An exciton in a dielectric quantum well

Both carriers lie in the midplane of a slab of width L = 2, with 3/2 times its surroundings' permittivity, so v = 1/r + 2Σ 0.2ⁿ/√(r² + 4n²) over n ≥ 1. In excitonic units the relative motion in the continuum plane has H = −½∇² + V, with V = −v. Enclose E, the third level with angular momentum m = 0.

Bounds are rounded outwards (lower ones down, upper ones up), and coefficients so as to lower each tangent and raise the parabola. Gaps and percentages come from the printed numbers.

Near 0, v ≈ 1/r + 0.2231, and far out v ≈ 1.5/r − 1.875/r³. Since V ≥ −1.5/r, the Coulomb level with two nodes, n = 5/2, gives E ≥ −1.5²/(2·2.5²) = −9/50. V is convex in 1/r, so it lies above its tangent at r = 4.7, −0.0191 − 1.352/r. Hence E ≥ −0.0191 − 1.352²/(2·2.5²) ≥ −0.1654. V is concave in r², so it lies below the parabola −0.1314 + 0.0001509r² that touches at r = 17. Its frequency is ω = √0.0003018, so E ≤ −0.1314 + 5ω ≤ −0.0445.

Some values, each from the unrounded v:
r | r·v | V | tangent | parabola
0.2 | 1.04 | −5.22 | −6.78 | −0.131
0.8 | 1.17 | −1.46 | −1.71 | −0.131
2 | 1.32 | −0.662 | −0.695 | −0.131
4 | 1.42 | −0.356 | −0.357 | −0.129
6 | 1.46 | −0.243 | −0.244 | −0.126
8 | 1.48 | −0.184 | −0.188 | −0.122
10 | 1.48 | −0.148 | −0.154 | −0.116
20 | 1.50 | −0.0748 | −0.0867 | −0.0710
40 | 1.50 | −0.0375 | −0.0529 | 0.110

Temple's E ≥ ⟨H⟩ − variance/(ρ − ⟨H⟩) needs a floor ρ under all but three levels of m = 0. The tangent at r = 8.6, with n = 7/2, gives −0.0045 − 1.44²/(2·3.5²) ≥ −0.0892. That is used as ρ.

Lehmann's and Ritz's bounds from (1 + (α − 2)r)exp(−αr), with a geometric sequence of α chosen afresh in each row. The moments (uncertified) are Ritz's, and the variance is that of the mixture with the highest Temple bound. Gaps are relative to the binding at the best upper bound.
functions | first α | ratio | ⟨r⟩ | ⟨v⟩ | variance | lower | upper | gap/binding | seconds, given the α
3 | 0.46 | 1.3 | 7.83 | 0.268 | 7.6e-6 | −0.14570 | −0.14556 | 9.6e-4 | 0.08
4 | 0.5 | 1.2 | 7.67 | 0.276 | 3.2e-6 | −0.145670 | −0.145612 | 4.0e-4 | 0.05
5 | 0.5 | 1.2 | 7.68 | 0.276 | 3.1e-6 | −0.145652 | −0.145613 | 2.7e-4 | 0.05
7 | 0.5 | 1.2 | 7.69 | 0.276 | 1.2e-8 | −0.14561633 | −0.14561619 | 9.6e-7 | 0.06

So −0.14561633 ≤ E ≤ −0.14561619. Half of the variance comes from r < 2.6 with three functions, and from r < 12 with 7. Relative to the binding energy, the earlier lower bounds fall short of the best upper one by 24% (Coulomb) and 14% (tangent).

Varying L:
L | tangent | parabola | lower | upper
0.7 | −0.1775 | −0.0447 | −0.15821 | −0.15820
1.4 | −0.1713 | −0.0446 | −0.15069 | −0.15068
2 | −0.1654 | −0.0445 | −0.14562 | −0.14561
2.8 | −0.1577 | −0.0441 | −0.14002 | −0.14001
5.6 | −0.137 | −0.0426 | −0.12637 | −0.12636